Raising a lower bound one three-body moment at a time: one C–H σ bond and one C–S σ bond of thiirane with its C2–H7 bond stretched to 1.25 Å

Thiirane (C₂H₄S, SMILES C1CS1, with its heavy atoms numbered from the left), with its C2–H7 bond stretched from 1.08 to 1.25 Å. Bond lengths in Å: C2–S 1.80. We keep 4 electrons in 4 localized RHF/cc-pVDZ orbitals, and freeze the other 28. Filled in the mean field: 1 = σ(C2–S), 2 = σ(C2–H7). Empty: 3 = σ*(C2–S), 4 = σ*(C2–H7).

Let a_p and b_p remove an up and a down electron from orbital p, and E_pq = a_p†a_q + b_p†b_q. Then H = Σ h_pq E_pq + ½ Σ (pq|rs) (E_pq E_rs − δ_qr E_ps) is defined by these rounded integrals, with h_pq = h_qp and (pq|rs) = (qp|rs) = (rs|pq). Any others are set to zero. That can drop small repulsion integrals, apart from their mean field, which we add to h. With that and the rounding, this H is only a model of the active space. Energies are in millihartree.
h11 = −1901, h22 = −1978, h33 = −1280, h44 = −1294, h12 = −109, h13 = −222, h14 = −39, h23 = −43, h24 = −160, h34 = −39
(11|11) = 563, (11|22) = 359, (11|33) = 497, (11|44) = 362, (22|22) = 645, (22|33) = 375, (22|44) = 601, (33|33) = 493, (33|44) = 383, (44|44) = 610
(12|12) = 15, (13|13) = 124, (14|14) = 13, (23|23) = 20, (24|24) = 156, (34|34) = 20
(11|12) = 21, (11|13) = 28, (11|14) = 5, (11|23) = 26, (11|24) = 81, (11|34) = 8, (22|12) = 15, (22|13) = 104, (22|14) = 22, (22|24) = 9, (22|34) = 3, (33|12) = 14, (33|13) = 50, (33|14) = 2, (33|23) = 17, (33|24) = 96, (44|12) = 11, (44|13) = 109, (44|14) = 17, (44|23) = −2, (44|34) = −2
(12|13) = 10, (12|14) = 11, (12|23) = 15, (12|24) = 9, (12|34) = 13, (13|14) = 7, (13|24) = 45, (13|34) = −4, (14|23) = 12, (14|24) = −3, (14|34) = 14, (23|24) = 5, (23|34) = 18, (24|34) = −6

E₀ is the lowest energy of this finite-basis H for N↑ = 2 up and N↓ = 2 down electrons. Write u_p = a_p†a_p and d_p = b_p†b_p for the occupations. ⟨H⟩ is linear in the moments, the expectation values of normal-ordered products, which make up the reduced density matrices (RDMs). As H is real, we can take the state to be real, so that a product and its adjoint have the same moment. We also average every state over exchanging up and down, so that ⟨d1⟩ = ⟨u1⟩ and so on. Minimizing ⟨H⟩ over all values of the moments that meet a chosen set of necessary conditions is a semidefinite program, and gives a lower bound (the variational 2-RDM method, or bootstrap).

The N-representability conditions that we impose are:
- Sum rules: ⟨(N↑ − 2)X⟩ = ⟨(N↓ − 2)X⟩ = 0, where X is 1, a_p†a_q or b_p†b_q.
- Products of occupations have the moments of some probability distribution over determinants. Any other moment has the box bounds ±0.5.
- The square O†O has ⟨O†O⟩ ≥ 0 for every real combination O of the operators in a chosen basis, so that their moment matrix ⟨A†B⟩ is positive semidefinite. It has a block for each way of changing N↑ and N↓, up to exchanging them: a†a (with b†b and 1), a†b, aa, ba, a†a†, a†b†, a and a†. Complete blocks give the P (pair), Q (hole pair) and G (particle–hole) conditions.

This H is small enough to diagonalize, so we do that first. To make a trial state, we take the main kets of the exact lowest state, and optimize and round their amplitudes. This trial state, which we don't normalize, gives an upper bound. In its kets, pq creates the singlet pair a_p†b_q† + a_q†b_p†, and pp creates a_p†b_p†.
ψ = 200|11 22⟩ − 22|11 44⟩ − 20|22 33⟩ + 3|12 34⟩ − 3|13 24⟩ + 3|33 44⟩
Its energy is U ≈ −5177.251, and its correlation energy, counted from its first ket, is 33. The orbitals hold 1.98, 1.97, 0.02 and 0.03 electrons. By the gap we mean U minus the lower bound, and by a gain or loss a rise or fall of the lower bound.

Let T be a product that moves one or two electrons, and let Π project on a pattern of occupations of some spin orbitals that T leaves alone, its spectators. The Cauchy–Schwarz inequality gives |⟨ΠT⟩| ≤ √(⟨ΠT†T⟩⟨ΠTT†⟩), which is the condition from a 2×2 moment matrix. For T = a1†a2, say, T†T = u2(1 − u1) and TT† = u1(1 − u2). So the right side has the probabilities of the determinants that ΠT acts on and leads to, and our distribution gives both. With one spectator for a T that moves two electrons, or two for a T that moves one, the left sides for all the patterns share a single new three-body moment z: the average of T times the spectators' occupations. Each confines z to an interval, and if the intervals don't meet, the minimizer is ruled out.

We start with these operators in the basis:
Complete blocks: aa, ba
The bound is then −5280.9.

At each step we add one three-body moment with its inequalities. A candidate's conflict is the highest lower end of its intervals minus the lowest upper end, which is never positive in a true state. We work it out for every new moment whose patterns can all occur. Where it is positive, we shortlist the moments with the largest conflicts, the best by a cheap score that uses ψ, and a few at random. We try each candidate by solving again, and keep the best. Those that we show or work through are picked afterwards: the winner, and a random sample of the others. Choices are made before rounding, and ties or very near ties are broken arbitrarily. Gains, losses and computed bounds follow from the rounded gaps, so a very small gain or loss shows as zero. Moments, matrix entries, weights and other diagnostics are each rounded from unrounded values, so they can disagree in the last digits, or show as zero when small. Numbers are computed in floating point unless they are called proved. Proved bounds are rounded outwards, and the windows between them come from the printed numbers, as do percentages. By the minimizer we mean the optimal moments, taken near their analytic centre if they aren't unique.

Step 1. The gap is 103.6. We try 16 candidates, and show 9.
The off-diagonal moments that lower the minimizer's energy most, relative to ψ, are ⟨d1a2†a4⟩ = −0.10 (0.00 in ψ; coefficient 324 in ⟨H⟩, counting every term with this moment), ⟨d1a1†a2⟩ = −0.38 (0.00 in ψ; coefficient 84 in ⟨H⟩), ⟨d2a1†a3⟩ = −0.07 (0.00 in ψ; coefficient 416 in ⟨H⟩) and ⟨a2†b2†b4a4⟩ = −0.17 (−0.11 in ψ; coefficient 312 in ⟨H⟩).
The minimizer's likeliest determinants, leaving out mirror images, have these probabilities (and in ψ): u1u2d1d2 0.95 (0.98), u1u3d2d3 0.011 (0.0000), u1u4d3d4 0.0061 (0.0000), u3u4d3d4 0.0051 (0.0002), u1u4d2d4 0.0048 (0.0000), u1u4d1d4 0.0046 (0.012).
(a) Take T = a1†a3 and z = ⟨u4d3T⟩. The minimizer has ⟨T⟩ = 0.021 (0.000 in ψ; coefficient −888 in ⟨H⟩), ⟨u4T⟩ = 0.003 (0.0000 in ψ; coefficient 380 in ⟨H⟩) and ⟨d3T⟩ = −0.018 (0.000 in ψ; coefficient 200 in ⟨H⟩).
For u4 = 1 and d3 = 1, |z| ≤ √(0.0051 × 0.0061) = 0.006.
For u4 = 1 and d3 = 0, |⟨u4T⟩ − z| ≤ √(0.0061 × 0.0094) = 0.008, so −0.005 ≤ z ≤ 0.011.
For u4 = 0 and d3 = 1, |⟨d3T⟩ − z| ≤ √(0.011 × 0) = 0.000, so −0.018 ≤ z ≤ −0.018.
For u4 = 0 and d3 = 0, |⟨T⟩ − ⟨u4T⟩ − ⟨d3T⟩ + z| ≤ √(0 × 0.95) = 0.000, so −0.036 ≤ z ≤ −0.036.
The conflict is 0.031, and adding z gains 1.8.
(b) Take T = a1†b2†b1a2 and z = ⟨u4T⟩. The minimizer has ⟨T⟩ = −0.50 (0.00 in ψ; coefficient 30 in ⟨H⟩).
For u4 = 1, |z| ≤ √(0.0048 × 0.0048) = 0.00.
For u4 = 0, |⟨T⟩ − z| ≤ √(0.011 × 0.011) = 0.01, so −0.51 ≤ z ≤ −0.49.
The conflict is 0.49, and adding z gains 5.7.
Other candidates:
T | spectators | conflict | gain
a1†a2 | u4, d1 | 0.40 | 6.9
a1†a2 | u4, d2 | 0.43 | 7.7
a1†a2 | d1, d3 | 0.41 | 9.9
a1†a2 | d1, d4 | 0.40 | 8.7
a1†a2 | d2, d3 | 0.43 | 9.9
a1†b1†b2a2 | u3 | 0.50 | 15.1
a1†b2†b1a2 | u3 | 0.48 | 5.7
We keep T = a1†b1†b2a2 with spectator u3.

Step 2. The gap is 88.5. We try 15 candidates, and show 9.
(a) Take T = a1†a2 and z = ⟨u3d1T⟩. The minimizer has ⟨T⟩ = 0.02 (0.000 in ψ; coefficient −436 in ⟨H⟩), ⟨d1T⟩ = −0.31 (0.00 in ψ; coefficient 84 in ⟨H⟩) and ⟨u3T⟩ = 0.01 (0.000 in ψ; coefficient 56 in ⟨H⟩).
For u3 = 1 and d1 = 1, |z| ≤ √(0.011 × 0) = 0.00.
For u3 = 1 and d1 = 0, |⟨u3T⟩ − z| ≤ √(0 × 0.011) = 0.00, so 0.01 ≤ z ≤ 0.01.
For u3 = 0 and d1 = 1, |⟨d1T⟩ − z| ≤ √(0.0037 × 0.010) = 0.01, so −0.32 ≤ z ≤ −0.30.
For u3 = 0 and d1 = 0, |⟨T⟩ − ⟨d1T⟩ − ⟨u3T⟩ + z| ≤ √(0.000012 × 0.0056) = 0.00, so −0.32 ≤ z ≤ −0.32.
The conflict is 0.33, and adding z gains 6.2.
(b) Take T = a3†a4 and z = ⟨u1d2T⟩. The minimizer has ⟨T⟩ = 0.0172 (0.000 in ψ; coefficient −156 in ⟨H⟩), ⟨u1T⟩ = 0.0126 (0.000 in ψ; coefficient 4 in ⟨H⟩) and ⟨d2T⟩ = 0.0049 (0.000 in ψ; coefficient 12 in ⟨H⟩).
For u1 = 1 and d2 = 1, |z| ≤ √(0.00370 × 0.0113) = 0.0065.
For u1 = 1 and d2 = 0, |⟨u1T⟩ − z| ≤ √(0.012 × 0) = 0.0000, so 0.0126 ≤ z ≤ 0.0126.
For u1 = 0 and d2 = 1, |⟨d2T⟩ − z| ≤ √(0.000012 × 0) = 0.0000, so 0.0049 ≤ z ≤ 0.0049.
For u1 = 0 and d2 = 0, |⟨T⟩ − ⟨u1T⟩ − ⟨d2T⟩ + z| ≤ √(0.00370 × 0.0113) = 0.0065, so −0.0062 ≤ z ≤ 0.0068.
The conflict is 0.0077, and adding z gains 0.5.
Other candidates:
T | spectators | conflict | gain
a1†a2 | u3, d2 | 0.35 | 6.8
a1†a2 | u4, d1 | 0.33 | 6.2
a1†a2 | u4, d2 | 0.35 | 6.8
a1†a2 | d1, d2 | 0.65 | 10.2
a1†a2 | d2, d4 | 0.35 | 8.2
a1†a3 | d1, d2 | 0.17 | 8.1
a1†b2†b1a2 | u3 | 0.49 | 5.2
We keep T = a1†a2 with spectators d1 and d2.

Step 3. The gap is 78.3. We try 16 candidates, and show 10.
Off the diagonal, the energy is lowered most by ⟨d2a1†a3⟩ = −0.08 (0.00 in ψ; coefficient 416 in ⟨H⟩), ⟨d1a2†a4⟩ = −0.10 (0.00 in ψ; coefficient 324 in ⟨H⟩), ⟨a1†b1†b3a3⟩ = −0.17 (−0.10 in ψ; coefficient 248 in ⟨H⟩) and ⟨a2†b2†b4a4⟩ = −0.16 (−0.11 in ψ; coefficient 312 in ⟨H⟩).
(a) Take T = a1†a3 and z = ⟨u4d1T⟩. The minimizer has ⟨T⟩ = 0.000 (0.0000 in ψ; coefficient −888 in ⟨H⟩), ⟨d1T⟩ = 0.088 (0.00 in ψ; coefficient 112 in ⟨H⟩) and ⟨u4T⟩ = 0.003 (0.0000 in ψ; coefficient 380 in ⟨H⟩).
For u4 = 1 and d1 = 1, |z| ≤ √(0.0023 × 0.0067) = 0.004.
For u4 = 1 and d1 = 0, |⟨u4T⟩ − z| ≤ √(0.013 × 0.0038) = 0.007, so −0.004 ≤ z ≤ 0.010.
For u4 = 0 and d1 = 1, |⟨d1T⟩ − z| ≤ √(0.00830 × 0.95) = 0.089, so −0.001 ≤ z ≤ 0.177.
For u4 = 0 and d1 = 0, |⟨T⟩ − ⟨d1T⟩ − ⟨u4T⟩ + z| ≤ √(0.00070 × 0.0023) = 0.001, so 0.090 ≤ z ≤ 0.092.
The conflict is 0.086, and adding z gains 7.4.
(b) Take T = a1†a3 and z = ⟨d2d3T⟩. The minimizer has ⟨T⟩ = 0.000 (0.0000 in ψ; coefficient −888 in ⟨H⟩), ⟨d2T⟩ = −0.084 (0.00 in ψ; coefficient 416 in ⟨H⟩) and ⟨d3T⟩ = −0.014 (0.000 in ψ; coefficient 200 in ⟨H⟩).
For d2 = 1 and d3 = 1, |z| ≤ √(0.00070 × 0) = 0.000.
For d2 = 1 and d3 = 0, |⟨d2T⟩ − z| ≤ √(0.00230 × 0.95) = 0.047, so −0.131 ≤ z ≤ −0.037.
For d2 = 0 and d3 = 1, |⟨d3T⟩ − z| ≤ √(0.021 × 0.0023) = 0.007, so −0.021 ≤ z ≤ −0.007.
For d2 = 0 and d3 = 0, |⟨T⟩ − ⟨d2T⟩ − ⟨d3T⟩ + z| ≤ √(0 × 0.0067) = 0.000, so −0.098 ≤ z ≤ −0.098.
The conflict is 0.098, and adding z gains 9.3.
Other candidates:
T | spectators | conflict | gain
a1†a3 | d1, d2 | 0.16 | 7.6
a1†a3 | d1, d3 | 0.082 | 6.9
a1†a3 | d1, d4 | 0.10 | 9.3
a2†a4 | d1, d2 | 0.15 | 8.1
a2†a4 | d2, d3 | 0.089 | 9.1
a1†b1†b3a3 | u2 | 0.13 | 3.1
a1†b2†b1a2 | u4 | 0.49 | 6.3
a1†b3†b1a3 | u2 | 0.010 | 1.0
We keep T = a1†a3 with spectators d2 and d3.

Step 4. The gap is 69.0. We try 17 candidates, and show 7.
The minimizer's likeliest determinants, leaving out mirror images, have these probabilities (and in ψ): u1u2d1d2 0.95 (0.98), u3u4d3d4 0.011 (0.0002), u1u4d1d4 0.0086 (0.012), u1u3d2d3 0.0049 (0.0000), u1u4d2d4 0.0038 (0.0000), u2u3d2d3 0.0028 (0.010), u1u4d3d4 0.0018 (0.0000).
(a) Take T = a2†a3 and z = ⟨d1d2T⟩. The minimizer has ⟨T⟩ = −0.005 (0.000 in ψ; coefficient −172 in ⟨H⟩), ⟨d1T⟩ = −0.076 (0.00 in ψ; coefficient 104 in ⟨H⟩) and ⟨d2T⟩ = 0.055 (0.00 in ψ; coefficient 0 in ⟨H⟩).
For d1 = 1 and d2 = 1, |z| ≤ √(0 × 0.95) = 0.000.
For d1 = 1 and d2 = 0, |⟨d1T⟩ − z| ≤ √(0.0018 × 0.0050) = 0.003, so −0.079 ≤ z ≤ −0.073.
For d1 = 0 and d2 = 1, |⟨d2T⟩ − z| ≤ √(0.0062 × 0.0011) = 0.003, so 0.052 ≤ z ≤ 0.058.
For d1 = 0 and d2 = 0, |⟨T⟩ − ⟨d1T⟩ − ⟨d2T⟩ + z| ≤ √(0.011 × 0) = 0.000, so −0.016 ≤ z ≤ −0.016.
The conflict is 0.125, and adding z gains 2.8.
(b) Take T = a1†b1†b3a3 and z = ⟨u2T⟩. The minimizer has ⟨T⟩ = −0.157 (−0.10 in ψ; coefficient 248 in ⟨H⟩).
For u2 = 1, |z| ≤ √(0.00408 × 0.95) = 0.062.
For u2 = 0, |⟨T⟩ − z| ≤ √(0.013 × 0.0097) = 0.011, so −0.168 ≤ z ≤ −0.146.
The conflict is 0.084, and adding z gains 3.2.
Other candidates:
T | spectators | conflict | gain
a2†a4 | d1, d3 | 0.080 | 8.7
a2†a4 | d2, d3 | 0.080 | 8.4
a2†a4 | d2, d4 | 0.082 | 8.7
a1†b3†b4a3 | u4 | 0.0090 | 1.4
a1†b4†b3a4 | d1 | 0.0052 | 0.5
We keep T = a2†a4 with spectators d2 and d4.

Step 5. The gap is 60.3. We try 15 candidates, and show 9.
Off the diagonal, the energy is lowered most by ⟨a1†b2†b4a3⟩ = −0.13 (−0.03 in ψ; coefficient 180 in ⟨H⟩), ⟨a2†b2†b4a4⟩ = −0.16 (−0.11 in ψ; coefficient 312 in ⟨H⟩), ⟨a1†b1†b3a3⟩ = −0.16 (−0.10 in ψ; coefficient 248 in ⟨H⟩) and ⟨a1†a2†a4a3⟩ = −0.14 (−0.01 in ψ; coefficient 132 in ⟨H⟩).
Take T = a1†b2†b4a2 and z = ⟨u4T⟩. The minimizer has ⟨T⟩ = −0.00123 (0.0000 in ψ; coefficient 36 in ⟨H⟩).
For u4 = 1, |z| ≤ √(0.00109 × 0.000042) = 0.00021.
For u4 = 0, |⟨T⟩ − z| ≤ √(0.000187 × 0.00286) = 0.00073, so −0.00196 ≤ z ≤ −0.00050.
The conflict is 0.00029, and adding z gains 0.0.
Other candidates:
T | spectators | conflict | gain
a2†a3 | d1, d2 | 0.11 | 1.7
a1†a2†a4a3 | d2 | 0.12 | 7.3
a1†a2†a4a3 | d4 | 0.12 | 7.3
a1†b1†b3a3 | u4 | 0.090 | 4.5
a1†b2†b1a2 | u3 | 0.50 | 9.3
a1†b2†b1a2 | u4 | 0.50 | 9.3
a1†b2†b4a3 | u2 | 0.12 | 5.8
a2†b2†b4a4 | u3 | 0.079 | 6.9
We keep T = a1†b2†b1a2 with spectator u3.

Step 6. The gap is 51.0. We try 15 candidates, and show 10.
(a) Take T = a2†a3 and z = ⟨d1d2T⟩. The minimizer has ⟨T⟩ = 0.000 (0.00000 in ψ; coefficient −172 in ⟨H⟩), ⟨d1T⟩ = −0.067 (0.00 in ψ; coefficient 104 in ⟨H⟩) and ⟨d2T⟩ = 0.057 (0.00 in ψ; coefficient 0 in ⟨H⟩).
For d1 = 1 and d2 = 1, |z| ≤ √(0.00038 × 0.96) = 0.019.
For d1 = 1 and d2 = 0, |⟨d1T⟩ − z| ≤ √(0.0013 × 0.0017) = 0.001, so −0.068 ≤ z ≤ −0.066.
For d1 = 0 and d2 = 1, |⟨d2T⟩ − z| ≤ √(0.0026 × 0.0017) = 0.002, so 0.055 ≤ z ≤ 0.059.
For d1 = 0 and d2 = 0, |⟨T⟩ − ⟨d1T⟩ − ⟨d2T⟩ + z| ≤ √(0.019 × 0.000084) = 0.001, so −0.011 ≤ z ≤ −0.009.
The conflict is 0.121, and adding z gains 2.6.
(b) Take T = a2†a4 and z = ⟨u1d3T⟩. The minimizer has ⟨T⟩ = 0.00792 (0.000 in ψ; coefficient −640 in ⟨H⟩), ⟨u1T⟩ = 0.00682 (0.000 in ψ; coefficient 280 in ⟨H⟩) and ⟨d3T⟩ = 0.00442 (0.000 in ψ; coefficient 384 in ⟨H⟩).
For u1 = 1 and d3 = 1, |z| ≤ √(0.001195 × 0.00197) = 0.00153.
For u1 = 1 and d3 = 0, |⟨u1T⟩ − z| ≤ √(0.005957 × 0.9562) = 0.07547, so −0.06865 ≤ z ≤ 0.08229.
For u1 = 0 and d3 = 1, |⟨d3T⟩ − z| ≤ √(0.01916 × 0.008424) = 0.01270, so −0.00828 ≤ z ≤ 0.01712.
For u1 = 0 and d3 = 0, |⟨T⟩ − ⟨u1T⟩ − ⟨d3T⟩ + z| ≤ √(0.001278 × 0.00159) = 0.00143, so 0.00189 ≤ z ≤ 0.00475.
The conflict is 0.00036, and adding z gains 0.0.
Other candidates:
T | spectators | conflict | gain
a1†a2†a4a3 | d4 | 0.12 | 7.9
a1†b1†b3a3 | u4 | 0.082 | 4.4
a1†b2†b4a3 | u4 | 0.12 | 6.0
a1†b2†b4a3 | d1 | 0.10 | 4.0
a1†b2†b4a3 | d3 | 0.10 | 4.0
a2†b2†b4a3 | u4 | 0.0027 | 0.0
a2†b2†b4a4 | u1 | 0.079 | 7.1
a2†b2†b4a4 | u3 | 0.079 | 7.1
We keep T = a1†a2†a4a3 with spectator d4.

Step 7. The gap is 43.1. We try 16 candidates, and show 7.
Off the diagonal, the energy is lowered most by ⟨a1†b1†b3a3⟩ = −0.17 (−0.10 in ψ; coefficient 248 in ⟨H⟩), ⟨a1†b2†b4a3⟩ = −0.09 (−0.03 in ψ; coefficient 180 in ⟨H⟩), ⟨a2†b2†b4a4⟩ = −0.143 (−0.109 in ψ; coefficient 312 in ⟨H⟩) and ⟨a1†a2†a4a3⟩ = −0.09 (−0.01 in ψ; coefficient 132 in ⟨H⟩).
The minimizer's likeliest determinants, leaving out mirror images, have these probabilities (and in ψ): u1u2d1d2 0.95 (0.98), u1u4d1d4 0.015 (0.012), u2u3d3d4 0.0066 (0.0000), u1u3d2d3 0.0043 (0.0000), u2u3d2d3 0.0037 (0.010), u1u3d3d4 0.0016 (0.0000), u1u4d3d4 0.0016 (0.0000).
(a) Take T = a2†a3 and z = ⟨u4d2T⟩. The minimizer has ⟨T⟩ = 0.009 (0.000 in ψ; coefficient −172 in ⟨H⟩), ⟨d2T⟩ = 0.075 (0.00 in ψ; coefficient 0 in ⟨H⟩) and ⟨u4T⟩ = 0.003 (0.0000 in ψ; coefficient 16 in ⟨H⟩).
For u4 = 1 and d2 = 1, |z| ≤ √(0.0066 × 0.000059) = 0.001.
For u4 = 1 and d2 = 0, |⟨u4T⟩ − z| ≤ √(0.0040 × 0.0014) = 0.002, so 0.001 ≤ z ≤ 0.005.
For u4 = 0 and d2 = 1, |⟨d2T⟩ − z| ≤ √(0.00425 × 0.95) = 0.064, so 0.011 ≤ z ≤ 0.139.
For u4 = 0 and d2 = 0, |⟨T⟩ − ⟨d2T⟩ − ⟨u4T⟩ + z| ≤ √(0.0016 × 0.000067) = 0.000, so 0.069 ≤ z ≤ 0.069.
The conflict is 0.068, and adding z gains 1.9.
(b) Take T = a2†a3 and z = ⟨d1d3T⟩. The minimizer has ⟨T⟩ = 0.009 (0.000 in ψ; coefficient −172 in ⟨H⟩), ⟨d1T⟩ = −0.069 (0.00 in ψ; coefficient 104 in ⟨H⟩) and ⟨d3T⟩ = 0.009 (0.000 in ψ; coefficient 68 in ⟨H⟩).
For d1 = 1 and d3 = 1, |z| ≤ √(0.0016 × 0) = 0.000.
For d1 = 1 and d3 = 0, |⟨d1T⟩ − z| ≤ √(0.00156 × 0.95) = 0.038, so −0.107 ≤ z ≤ −0.031.
For d1 = 0 and d3 = 1, |⟨d3T⟩ − z| ≤ √(0.013 × 0.00064) = 0.003, so 0.006 ≤ z ≤ 0.012.
For d1 = 0 and d3 = 0, |⟨T⟩ − ⟨d1T⟩ − ⟨d3T⟩ + z| ≤ √(0 × 0.000048) = 0.000, so −0.069 ≤ z ≤ −0.069.
The conflict is 0.075, and adding z gains 3.2.
Other candidates:
T | spectators | conflict | gain
a2†a3 | u1, d1 | 0.076 | 2.9
a2†a3 | u4, d1 | 0.076 | 2.9
a2†a3 | d1, d2 | 0.14 | 2.8
a2†a3 | d2, d3 | 0.072 | 3.2
a2†a3 | d2, d4 | 0.069 | 1.9
We keep T = a2†a3 with spectators d1 and d3.

Step 8. The gap is 39.9. We try 17 candidates, and show 11.
(a) Take T = a1†b1†b3a3 and z = ⟨u2T⟩. The minimizer has ⟨T⟩ = −0.155 (−0.10 in ψ; coefficient 248 in ⟨H⟩).
For u2 = 1, |z| ≤ √(0.00346 × 0.95) = 0.057.
For u2 = 0, |⟨T⟩ − z| ≤ √(0.0063 × 0.012) = 0.009, so −0.164 ≤ z ≤ −0.146.
The conflict is 0.089, and adding z gains 4.1.
(b) Take T = a1†b2†b4a3 and z = ⟨d1T⟩. The minimizer has ⟨T⟩ = −0.102 (−0.03 in ψ; coefficient 180 in ⟨H⟩).
For d1 = 1, |z| ≤ √(0.00145 × 0.95) = 0.037.
For d1 = 0, |⟨T⟩ − z| ≤ √(0.0063 × 0.0016) = 0.003, so −0.105 ≤ z ≤ −0.099.
The conflict is 0.062, and adding z gains 2.6.
Other candidates:
T | spectators | conflict | gain
a1†a4 | u2, d1 | 0.076 | 1.9
a1†a4 | u2, d2 | 0.080 | 2.6
a1†a4 | u3, d1 | 0.076 | 1.9
a1†a4 | d1, d3 | 0.078 | 2.1
a1†a4 | d1, d4 | 0.074 | 2.3
a1†b1†b3a3 | u4 | 0.089 | 4.1
a1†b2†b1a3 | d3 | 0.084 | 2.3
a1†b2†b4a3 | d3 | 0.062 | 2.6
a1†b3†b2a4 | d1 | 0.0033 | 0.1
We keep T = a1†b1†b3a3 with spectator u2.

Step 9. The gap is 35.8. We try 16 candidates, and show 6.
Off the diagonal, the energy is lowered most by ⟨a2†b2†b4a4⟩ = −0.15 (−0.11 in ψ; coefficient 312 in ⟨H⟩), ⟨a1†b2†b4a3⟩ = −0.09 (−0.03 in ψ; coefficient 180 in ⟨H⟩), ⟨a2†a4⟩ = 0.015 (0.000 in ψ; coefficient −640 in ⟨H⟩) and ⟨a1†a2†a4a3⟩ = −0.08 (−0.01 in ψ; coefficient 132 in ⟨H⟩).
(a) Take T = a1†a4 and z = ⟨d1d2T⟩. The minimizer has ⟨T⟩ = 0.022 (0.000 in ψ; coefficient −156 in ⟨H⟩), ⟨d1T⟩ = 0.094 (0.00 in ψ; coefficient 20 in ⟨H⟩) and ⟨d2T⟩ = −0.064 (0.00 in ψ; coefficient 88 in ⟨H⟩).
For d1 = 1 and d2 = 1, |z| ≤ √(0.00049 × 0.95) = 0.022.
For d1 = 1 and d2 = 0, |⟨d1T⟩ − z| ≤ √(0.0067 × 0.00049) = 0.002, so 0.092 ≤ z ≤ 0.096.
For d1 = 0 and d2 = 1, |⟨d2T⟩ − z| ≤ √(0.0062 × 0.0014) = 0.003, so −0.067 ≤ z ≤ −0.061.
For d1 = 0 and d2 = 0, |⟨T⟩ − ⟨d1T⟩ − ⟨d2T⟩ + z| ≤ √(0 × 0.00051) = 0.000, so 0.008 ≤ z ≤ 0.008.
The conflict is 0.153, and adding z gains 3.2.
(b) Take T = a1†b2†b3a2 and z = ⟨d4T⟩. The minimizer has ⟨T⟩ = −0.101 (0.00 in ψ; coefficient 60 in ⟨H⟩).
For d4 = 1, |z| ≤ √(0.0061 × 0.0034) = 0.005.
For d4 = 0, |⟨T⟩ − z| ≤ √(0.0000071 × 0.00049) = 0.000, so −0.101 ≤ z ≤ −0.101.
The conflict is 0.096, and adding z gains 2.0.
Other candidates:
T | spectators | conflict | gain
a1†a4 | u3, d2 | 0.084 | 2.7
a1†a4 | d1, d3 | 0.077 | 2.0
a2†a4 | u3, d3 | 0.0047 | 0.1
a1†b4†b3a4 | u3 | 0.0029 | 0.1
We keep T = a1†a4 with spectators d1 and d2.

Step 10. The gap is 32.6. We try 15 candidates, and show 7.
The minimizer's likeliest determinants, leaving out mirror images, have these probabilities (and in ψ): u1u2d1d2 0.95 (0.98), u2u3d2d3 0.010 (0.010), u1u4d1d4 0.0065 (0.012), u2u3d3d4 0.0060 (0.0000), u1u4d2d4 0.0059 (0.0000), u1u4d3d4 0.0021 (0.0000), u1u2d2d3 0.0014 (0.0000).
(a) Take T = a1†b2†b3a2 and z = ⟨u3T⟩. The minimizer has ⟨T⟩ = −0.106 (0.00 in ψ; coefficient 60 in ⟨H⟩).
For u3 = 1, |z| ≤ √(0.0060 × 0.0010) = 0.002.
For u3 = 0, |⟨T⟩ − z| ≤ √(0.000034 × 0.0059) = 0.000, so −0.106 ≤ z ≤ −0.106.
The conflict is 0.104, and adding z gains 2.2.
(b) Take T = a1†b2†b4a3 and z = ⟨d1T⟩. The minimizer has ⟨T⟩ = −0.086 (−0.03 in ψ; coefficient 180 in ⟨H⟩).
For d1 = 1, |z| ≤ √(0.00213 × 0.95) = 0.045.
For d1 = 0, |⟨T⟩ − z| ≤ √(0.0064 × 0.0014) = 0.003, so −0.089 ≤ z ≤ −0.083.
The conflict is 0.038, and adding z gains 1.9.
Other candidates:
T | spectators | conflict | gain
a1†a4 | u2, d2 | 0.017 | 0.2
a1†b1†b4a2 | d3 | 0.019 | 0.3
a1†b2†b3a2 | u4 | 0.10 | 2.2
a1†b2†b3a2 | d4 | 0.10 | 2.2
a1†b2†b4a2 | u4 | 0.064 | 1.6
We keep T = a1†b2†b3a2 with spectator u3.

Step 11. The gap is 30.4. We try 15 candidates, and show 9.
Off the diagonal, the energy is lowered most by ⟨a2†b2†b4a4⟩ = −0.15 (−0.11 in ψ; coefficient 312 in ⟨H⟩), ⟨a1†b2†b4a3⟩ = −0.09 (−0.03 in ψ; coefficient 180 in ⟨H⟩), ⟨a1†a2†a4a3⟩ = −0.08 (−0.01 in ψ; coefficient 132 in ⟨H⟩) and ⟨a2†a4⟩ = 0.010 (0.000 in ψ; coefficient −640 in ⟨H⟩).
(a) Take T = a1†b2†b1a4 and z = ⟨u3T⟩. The minimizer has ⟨T⟩ = −0.082 (0.00 in ψ; coefficient 44 in ⟨H⟩).
For u3 = 1, |z| ≤ √(0.0027 × 0) = 0.000.
For u3 = 0, |⟨T⟩ − z| ≤ √(0.0054 × 0.0019) = 0.003, so −0.085 ≤ z ≤ −0.079.
The conflict is 0.079, and adding z gains 1.6.
(b) Take T = a1†b3†b2a2 and z = ⟨u4T⟩. The minimizer has ⟨T⟩ = −0.031 (0.000 in ψ; coefficient 60 in ⟨H⟩).
For u4 = 1, |z| ≤ √(0.00034 × 0.0026) = 0.001.
For u4 = 0, |⟨T⟩ − z| ≤ √(0.0016 × 0.00019) = 0.001, so −0.032 ≤ z ≤ −0.030.
The conflict is 0.029, and adding z gains 0.8.
Other candidates:
T | spectators | conflict | gain
a1†b2†b1a4 | d3 | 0.080 | 1.6
a1†b2†b1a4 | d4 | 0.080 | 1.6
a1†b2†b4a2 | d1 | 0.058 | 1.0
a1†b2†b4a2 | d3 | 0.058 | 1.0
a1†b2†b4a3 | d1 | 0.038 | 2.2
a2†b2†b3a3 | u1 | 0.056 | 1.6
a2†b2†b3a3 | u4 | 0.056 | 1.6
We keep T = a1†b2†b4a3 with spectator d1.

Step 12. The gap is 28.24. We try 14 candidates, and show 7.
Take T = a2†b2†b4a4 and z = ⟨u1T⟩. The minimizer has ⟨T⟩ = −0.157 (−0.11 in ψ; coefficient 312 in ⟨H⟩).
For u1 = 1, |z| ≤ √(0.0103 × 0.947) = 0.099.
For u1 = 0, |⟨T⟩ − z| ≤ √(0.0038 × 0.012) = 0.007, so −0.164 ≤ z ≤ −0.150.
The conflict is 0.051, and adding z gains 2.74.
Other candidates:
T | spectators | conflict | gain
a1†b2†b1a3 | d3 | 0.053 | 1.13
a1†b2†b1a4 | d3 | 0.069 | 1.07
a1†b2†b1a4 | d4 | 0.069 | 1.07
a1†b2†b3a4 | d1 | 0.010 | 0.02
a1†b2†b4a2 | u4 | 0.059 | 1.07
a1†b2†b4a2 | d3 | 0.059 | 1.06
We keep T = a2†b2†b4a4 with spectator u1.

Step 13. The gap is 25.50. We try 14 candidates, and show 7.
Off the diagonal, the energy is lowered most by ⟨a2†b2†b4a4⟩ = −0.142 (−0.109 in ψ; coefficient 312 in ⟨H⟩), ⟨a1†b2†b4a3⟩ = −0.07 (−0.03 in ψ; coefficient 180 in ⟨H⟩), ⟨a1†a2†a4a3⟩ = −0.06 (−0.01 in ψ; coefficient 132 in ⟨H⟩) and ⟨a2†a4⟩ = 0.009 (0.000 in ψ; coefficient −640 in ⟨H⟩).
The minimizer's likeliest determinants, leaving out mirror images, have these probabilities (and in ψ): u1u2d1d2 0.95 (0.98), u1u4d1d4 0.017 (0.012), u2u3d2d3 0.010 (0.010), u2u3d3d4 0.0033 (0.0000), u1u4d3d4 0.0024 (0.0000), u1u4d2d3 0.0021 (0.0009), u1u2d1d3 0.0019 (0.0000).
(a) Take T = a1†a3 and z = ⟨d1d3T⟩. The minimizer has ⟨T⟩ = 0.0038 (0.000 in ψ; coefficient −888 in ⟨H⟩), ⟨d1T⟩ = 0.0207 (0.000 in ψ; coefficient 112 in ⟨H⟩) and ⟨d3T⟩ = −0.0011 (0.0000 in ψ; coefficient 200 in ⟨H⟩).
For d1 = 1 and d3 = 1, |z| ≤ √(0.00037 × 0.0019) = 0.0008.
For d1 = 1 and d3 = 0, |⟨d1T⟩ − z| ≤ √(0.005038 × 0.965) = 0.0697, so −0.0490 ≤ z ≤ 0.0904.
For d1 = 0 and d3 = 1, |⟨d3T⟩ − z| ≤ √(0.0170 × 0.00504) = 0.0093, so −0.0104 ≤ z ≤ 0.0082.
For d1 = 0 and d3 = 0, |⟨T⟩ − ⟨d1T⟩ − ⟨d3T⟩ + z| ≤ √(0 × 0.00087) = 0.0000, so 0.0158 ≤ z ≤ 0.0158.
The conflict is 0.0150, and adding z gains 2.09.
(b) Take T = a1†b2†b1a3 and z = ⟨u4T⟩. The minimizer has ⟨T⟩ = −0.061 (0.00 in ψ; coefficient 40 in ⟨H⟩).
For u4 = 1, |z| ≤ √(0.0028 × 0.0022) = 0.002.
For u4 = 0, |⟨T⟩ − z| ≤ √(0.0021 × 0.00082) = 0.001, so −0.062 ≤ z ≤ −0.060.
The conflict is 0.058, and adding z gains 1.13.
Other candidates:
T | spectators | conflict | gain
a2†a3 | u4, d4 | 0.00030 | 0.00
a1†b2†b1a3 | u2 | 0.057 | 1.13
a1†b2†b1a3 | d4 | 0.058 | 1.17
a1†b2†b1a4 | d4 | 0.083 | 1.19
a1†b2†b4a2 | u4 | 0.048 | 0.87
We keep T = a1†a3 with spectators d1 and d3.

With 13 three-body moments, the bound is −5200.66 and the gap is 23.41. We stop here to keep the program small. This is what each of the earlier moments is now worth:
T | spectators | gain when added | loss if removed now
a1†b1†b2a2 | u3 | 15.1 | 10.6
a1†a2 | d1, d2 | 10.2 | 9.7
a1†a3 | d2, d3 | 9.3 | 0.00
a2†a4 | d2, d4 | 8.7 | 20.1
a1†b2†b1a2 | u3 | 9.3 | 12.5
a1†a2†a4a3 | d4 | 7.9 | 3.26
a2†a3 | d1, d3 | 3.2 | 5.00
a1†b1†b3a3 | u2 | 4.1 | 6.01
a1†a4 | d1, d2 | 3.2 | 3.04
a1†b2†b3a2 | u3 | 2.2 | 1.49
a1†b2†b4a3 | d1 | 2.2 | 3.06
a2†b2†b4a4 | u1 | 2.74 | 3.58
Adding all the 227 other such moments whose patterns can all occur would leave a gap of 9.84.
For comparison, complete P, Q and G conditions with our distribution over determinants but none of these inequalities would leave a gap of 1.656. Adding the T1 and T2 conditions as well, ⟨O†O + OO†⟩ ≥ 0 for every cubic O, would leave 0.680.

The sum-of-squares certificate for the conditions that we chose, rounded to rational numbers and verified in exact arithmetic, proves E₀ ≥ −5200.67.

With the trial state, we have proved −5200.67 ≤ E₀ ≤ −5177.25, a window of 23.42, or 71% of ψ's correlation energy. Our earlier diagonalization gave E₀ ≈ −5177.93, so the lower bound is off by 22.74 and the upper by 0.68.